Sums of squares for a spin-½ chain with XYY, YYX, XZX and Z terms

Each site n ∈ ℤ has a spin ½, with Pauli matrices Xₙ, Yₙ, Zₙ, and

H = Σₙ [XₙYₙ₊₁Yₙ₊₂ + YₙYₙ₊₁Xₙ₊₂ − 2 XₙZₙ₊₁Xₙ₊₂ + Zₙ].

Bound the ground-state energy per site, e, by writing H as a constant plus squares.

Bounds are rounded outwards (lower ones down, upper ones up). Gaps come from the printed numbers.

Term by term, e ≥ −5. Anticommuting terms do better, with a term shared among its translates where that helps: (X₁Y₂Y₃ − 2X₃Z₄X₅ + Z₃)² = 6 and ((1/3)Y₁Y₂X₃ + (1/3)Y₂Y₃X₄ + (1/3)Y₃Y₄X₅)² = 1/3, so e ≥ −√6 − √(1/3) ≥ −3.027.

A square A†A has a nonnegative mean, and a Pauli string's lies in [−1, 1]. Write ≃ for equality once summed over translates.
A = 3 + Z₃ − 2X₁Z₂X₃ + 2Y₃Y₄X₅ has A†A = 18 + 6Z₃ − 12X₁Z₂X₃ + 12Y₃Y₄X₅ ≃ 18 + 6Z₁ − 12X₁Z₂X₃ + 12Y₁Y₂X₃.
B = 3 + Z₃ + 2X₁Y₂Y₃ − 2X₃Z₄X₅ has B†B = 18 + 6Z₃ + 12X₁Y₂Y₃ − 12X₃Z₄X₅ ≃ 18 + 6Z₁ + 12X₁Y₂Y₃ − 12X₁Z₂X₃.
The summand of H is then ≃ (1/12) A†A + (1/12) B†B − 3, so e ≥ −3.

A better choice:
C = 11 + 3Z₃ + 6X₁Y₂Y₃ + 2X₃Y₄Y₅ − 8X₃Z₄X₅ has C†C = 234 + 66Z₃ − 32X₄Z₅ + 132X₁Y₂Y₃ + 44X₃Y₄Y₅ − 176X₃Z₄X₅ ≃ 234 + 66Z₁ − 32X₁Z₂ + 176X₁Y₂Y₃ − 176X₁Z₂X₃.
D = 8 + 3Z₃ + Z₂X₃ − 5X₁Z₂X₃ + 2Y₁Y₂X₃ + 4Y₃Y₄X₅ has D†D = 119 − 10X₁ + 48Z₃ − 20Z₁X₂ + 16Z₂X₃ − 80X₁Z₂X₃ + 32Y₁Y₂X₃ + 64Y₃Y₄X₅ ≃ 119 − 10X₁ + 48Z₁ − 4Z₁X₂ − 80X₁Z₂X₃ + 96Y₁Y₂X₃.
E = 5 + X₂ + 2Z₂ + 2X₁Z₂ + Z₂X₃ + X₁Y₂Y₃ − X₁Z₂X₃ − 2X₂Z₃X₄ has E†E = 41 + 6X₁ + 10X₂ + 20Z₂ + 20X₁Z₂ − 2X₂Z₃ + 10Z₂X₃ − 4Z₃X₄ + 2X₁X₂Z₃ + 10X₁Y₂Y₃ − 10X₁Z₂X₃ − 20X₂Z₃X₄ − 4Y₂Y₃X₄ + 4X₁Y₂Y₃X₄ − 4X₁Z₂X₃X₄ ≃ 41 + 16X₁ + 20Z₁ + 18X₁Z₂ + 6Z₁X₂ + 2X₁X₂Z₃ + 10X₁Y₂Y₃ − 30X₁Z₂X₃ − 4Y₁Y₂X₃ + 4X₁Y₂Y₃X₄ − 4X₁Z₂X₃X₄.
The summand of H is then ≃ 0.00529 C†C + 0.0107 D†D + 0.0068 E†E − 2.78996 − 0.0018 X₁ + 0.00126 Z₁ + 0.04688 X₁Z₂ + 0.002 Z₁X₂ − 0.0136 X₁X₂Z₃ + 0.00096 X₁Y₂Y₃ − 0.00896 X₁Z₂X₃ − 0.0272 X₁Y₂Y₃X₄ + 0.0272 X₁Z₂X₃X₄, so e ≥ −2.91982, after subtracting the sizes of the leftover strings.

Matrix-product states of bond dimension χ give e ≤ −2.585 (χ = 2), −2.601 (χ = 4) and −2.608 (χ = 8 to 32). From its unrounded means, the best has ⟨C†C⟩ = 17.4, ⟨D†D⟩ = 11.6 and ⟨E†E⟩ = 2.85. With their weights these contribute 0.092 + 0.124 + 0.019 = 0.235 to its excess of about 0.312 over −2.91982, and the leftover strings the rest. The best product state found has −1.563, which puts the correlation energy at about 1.045. Gaps to −2.608 below are fractions of that.

A semidefinite program finds the best squares built from all strings, of limited length, in a window of sites, with leftover terms of H bounded by their size:

most factors | most sites spanned | window | strings | e ≥ | gap | time
1 | 1 | 4 | 13 | −5 | 229% | 0.01 s
1 | 1 | 12 | 37 | −5 | 229% | 0.02 s
2 | 2 | 4 | 40 | −2.916 | 29% | 0.02 s
2 | 2 | 10 | 112 | −2.767 | 15% | 0.3 s
2 | 3 | 6 | 100 | −2.672 | 6.1% | 0.2 s
3 | 3 | 4 | 112 | −2.846 | 23% | 0.1 s
3 | 3 | 6 | 208 | −2.643 | 3.3% | 3 s
2 | 3 | 10 | 184 | −2.659 | 4.9% | 2 s

So −2.643 ≤ e ≤ −2.608. The lower bound comes from the row (3, 3, 6), by a separate certificate that is not printed. The row (2, 3, 6) falls from −2.672 to −2.696 when the squares may not use XₙXₙ₊₁ anywhere, −2.689 without Yₙ, −2.688 without YₙXₙ₊₁, −2.688 without XₙYₙ₊₁, −2.685 without Xₙ, −2.683 without XₙZₙ₊₁, −2.683 without ZₙXₙ₊₁ and −2.680 without XₙXₙ₊₂. Other strings, which it uses no more than these, were not tested.

uncertified mean | best row's optimum | trial state
XₙYₙ₊₁Yₙ₊₂ | −0.397 | −0.388
YₙYₙ₊₁Xₙ₊₂ | −0.397 | −0.388
XₙZₙ₊₁Xₙ₊₂ | 0.830 | 0.850
Zₙ | −0.187 | −0.133
Xₙ | −0.284 | −0.299
XₙZₙ₊₁ | −0.302 | −0.313
ZₙXₙ₊₁ | −0.302 | −0.313
XₙXₙ₊₁Zₙ₊₂ | 0.144 | 0.153
XₙYₙ₊₁Yₙ₊₂Xₙ₊₃ | 0.671 | 0.710